Relaxation rate of a birth–death process with stimulated and spontaneous emission

A count n = 0, 1, 2, … rises by one at rate b(n) = 12n/(n + 3) + 2(n + 1) (saturating self-activation + stimulated and spontaneous emission) and falls by one at rate d(n) = 6n + 6n/(n² + 16) (decay + substrate-inhibited removal). Bound the generator's gap Δ, with no cut-off on n.

Bounds are rounded outwards (lower ones down, upper ones up), and the constant B in Hardy's inequality is rounded up. Percentages come from the printed bounds.

For any observable f, the differences f(n+1) − f(n) decay under a tridiagonal matrix whose row n is −d(n), a(n) = b(n) + d(n+1), −b(n+1). Constants drop out, so its lowest level is Δ. A positive trial vector with successive ratios v(n) gives Chen's Barta-type bound Δ ≥ inf κ(n), κ = a(n) − d(n)/v(n−1) − b(n+1)v(n).
With v = 1, κ = (4n⁶ + 36n⁵ + 194n⁴ + 1028n³ + 2362n² + 8600n + 4416)/[(n + 4)(n + 3)(n² + 16)(n² + 2n + 17)], and runs 23/17, 208/85, 2.92, 3.17, 3.34, 3.46, …. Its least value is at n = 0, so Δ ≥ 23/17.

From π(n+1)/π(n) = b(n)/d(n+1), the equilibrium π runs 0.584, 0.184, 0.102, 0.059, 0.033, 0.018, 0.0097, 0.0050, 0.0025, …, with median 0. Hardy's inequality gives Δ ≥ 1/(4B), where B is the largest product of a tail's probability and the resistance Σ1/(πb) between it and the median. From the unrounded π, the largest is 0.2322 × 1.633 for n ≥ 2. So Δ ≥ 1/(4 × 0.38) ≥ 0.657.

To force κ ≥ x, take p(n) = b(n+1)v(n) from the pivots p(n) = a(n) − x − b(n)d(n)/p(n−1). Long values of b, d and a are shown to five digits, but used unrounded:
n | b | d | a | p at x = 2.51, rounded down | at 2.52, up
0 | 2 | 0 | 142/17 | 5.842 | 5.833
1 | 7 | 108/17 | 19.6 | 9.477 | 9.457
2 | 10.8 | 12.6 | 29.52 | 12.65 | 12.62
3 | 14 | 18.72 | 38.75 | 15.52 | 15.47
4 | 118/7 | 24.75 | 47.589 | 18.19 | 18.1
5 | 19.5 | 1260/41 | 1461/26 | 20.73 | 20.57
6 | 22 | 477/13 | 4202/65 | 23.19 | 22.89
7 | 24.4 | 2772/65 | 73 | 25.61 | 25.03
8 | 294/11 | 48.6 | 81.284 | 28.05 | 26.87
9 | 29 | 5292/97 | 2596/29 | 30.6 | 28.12
10 | 406/13 | 1755/29 | 97.713 | 33.43 | 27.99
11 | 234/7 | 9108/137 | 105.88 | – | 23.96
12 | 35.6 | 72.45 | 114.02 | – | 3.855
13 | 37.75 | 78.422 | 122.15 | – | −648.3
As p(10) ≥ b(11), continue with v = 1. Then κ(11 + j) − 2.51 ≥ (149j⁶ + 11175j⁵ + 348781j⁴ + 5821757j³ + 54931898j² + 278313440j + 592348800)/[100(j + 14)(j + 15)(j² + 24j + 160)(j² + 22j + 137)] ≥ 0, so Δ ≥ 2.51. The pivot −648.3 shows that a finite block has a level at or below 2.52, so Δ ≤ 2.52.

The same two tests, with x optimized:
pivots kept | tail v | Δ ≥ | Δ ≤ | width over the best upper bound | seconds
3 | 1 | 2.18 | 4.02 | 73% | 0.3
6 | 1 | 2.464 | 2.82 | 14% | 0.4
9 | 1 | 2.5071 | 2.570 | 2.5% | 0.4
11 | 1 | 2.5117 | 2.530 | 0.73% | 0.4
14 | 1 | 2.51295 | 2.5151 | 0.086% | 0.4
17 | 1 | 2.51306 | 2.51329 | 0.0092% | 0.4
20 | 1 | 2.51307 | 2.51310 | 0.0012% | 0.4

So 2.51307 ≤ Δ ≤ 2.51310, a width of 0.0012% of the upper bound. Hardy reaches 26% of that bound, and v = 1 reaches 54%. The test function n has ⟨b⟩/Var n ≈ 5.776/2.243, about 1.02 times that bound (uncertified).